Making a bootstrap see the offset charge of a loop of three Josephson junctions

Superconducting islands 1 and 2 and the ground, 0, are joined by the junctions 1–0, 1–2 (flux phase π) and 2–0 (area 2). A junction of the default area, 1, has capacitance C and Josephson energy 0.25, in units of e²/2C. A further capacitance C joins each of 1–0 and 2–0. H = 4(n − g)ᵀc⁻¹(n − g) + V, where c is the capacitance matrix in units of C, nⱼ = −i ∂/∂φⱼ counts Cooper pairs, with no cut-off, the offset charges are g = (0.25, 0.5), and
  V = −0.25 cos φ₁ − 0.5 cos φ₂ + 0.25 cos(φ₁ − φ₂).
Bound the ground energy E₀.

Bounds, including those on the charging energy, ε and the shift, are rounded outwards (lower ones down, upper ones up). Gaps and percentages come from the printed numbers.

Here c = [3, −1; −1, 4], so the charging energy at g = 0 is (16n₁² + 8n₁n₂ + 12n₂²)/11. With the offsets it is (16n₁² + 8n₁n₂ + 12n₂² − 12n₁ − 14n₂ + 5)/11. With uⱼ = exp(iφⱼ), n − g has the same commutators as n, so squares alone can't prove more than the ground energy at g = 0. But charges are integers, which makes each of these products P nonnegative:
  n₁(n₁ − 1), n₂(n₂ − 1), (n₁ + n₂)(n₁ + n₂ − 1), (n₁ − n₂)(n₁ − n₂ + 1)

Subtracting
  0.5n₁(n₁ − 1) + 0.6n₂(n₂ − 1)
leaves the charging energy (105n₁² + 80n₁n₂ + 54n₂² − 65n₁ − 74n₂ + 50)/110, which is at least 0.2209 for all real n. Its offset can only raise the energy, so E₀ ≥ 0.2209 + min ε, where ε is the local energy of any exp F under (105n₁² + 80n₁n₂ + 54n₂²)/110 + V. Take
  F = 0.18 cos φ₁ + 0.55 cos φ₂ − 0.21 cos(φ₁ − φ₂)
  ∂₁F = −0.18 sin φ₁ + 0.21 sin(φ₁ − φ₂)
  ∂₂F = −0.55 sin φ₂ − 0.21 sin(φ₁ − φ₂)
  ε = (−232209 − 139660 cos φ₁ − 456860 cos φ₂ + 34020 cos 2φ₁ + 79200 cos(φ₁ + φ₂) + 139000 cos(φ₁ − φ₂) + 163350 cos 2φ₂ − 49140 cos(2φ₁ − φ₂) − 32340 cos(φ₁ − 2φ₂) + 34839 cos(2φ₁ − 2φ₂))/2200000
A sum of squares proves ε ≥ −0.262, so E₀ ≥ −0.0411. On the charge states (0, −1), (0, 0), (0, 1), (0, 2), (1, 1),
  H = [31/11, −0.25, 0, 0, 0; −0.25, 5/11, −0.25, 0, 0; 0, −0.25, 3/11, −0.25, −0.125; 0, 0, −0.25, 25/11, 0.125; 0, 0, −0.125, 0.125, 15/11],
and the vector (0.06, 0.68, 1, 0.11, 0.09) gives E₀ ≤ 0.0648.

Level L imposes ⟨O†O⟩ ≥ 0 on products of up to L of V's exponentials, or up to L − 1 and one charge, and ⟨O†PO⟩ ≥ 0 on products of up to L − 1. The duals are checked exactly. The gap is the distance to the best upper bound, relative to the shift E₀(g) − E₀(0) ≈ 0.183.

L | free moments | lower bound without P | with P | gap | seconds
1 | 20 | −0.19 | −0.05 | 0.59 | 0.02
2 | 98 | −0.1276 | 0.0560 | 0.0079 | 0.3
3 | 248 | −0.125439 | 0.057424 | 8.7×10⁻⁵ | 9

A trial state with all |nⱼ| ≤ 15 gives E₀ ≤ 0.057440. At g = 0, the last bound without P and a similar trial state put E₀(0) in [−0.125439, −0.125382], so the shift lies in [0.182806, 0.182879]. At level 2 the heaviest term with P is about 0.59 O†PO, with P = n₁(n₁ − 1) and O ≈ 1 + 0.1u₂, rounded to tenths and without any smaller terms.

kept at level 2 (selected cases) | lower bound | part of the full gain
no P | −0.1276 | 0%
only ⟨P⟩ ≥ 0 | 0.0062 | 72.9%
only single islands' P | 0.0526 | 98.1%
only P = n₁(n₁ − 1) | −0.0471 | 43.8%
only P = n₂(n₂ − 1) | −0.0205 | 58.3%
only P = (n₁ + n₂)(n₁ + n₂ − 1) | −0.0916 | 19.6%
everything | 0.0560 | 100%

The last optimum without P has ⟨n⟩ = g, and its least ⟨P⟩ is ⟨n₁(n₁ − 1)⟩ = −0.18, which no integer charge allows.

As the first offset varies:

g₁ | E₀, from level 2 and a trial state
0 | [−0.01428, −0.01342]
0.1 | [−0.00307, −0.00212]
0.2 | [0.0306, 0.0319]
0.3 | [0.0870, 0.0888]
0.4 | [0.1656, 0.1683]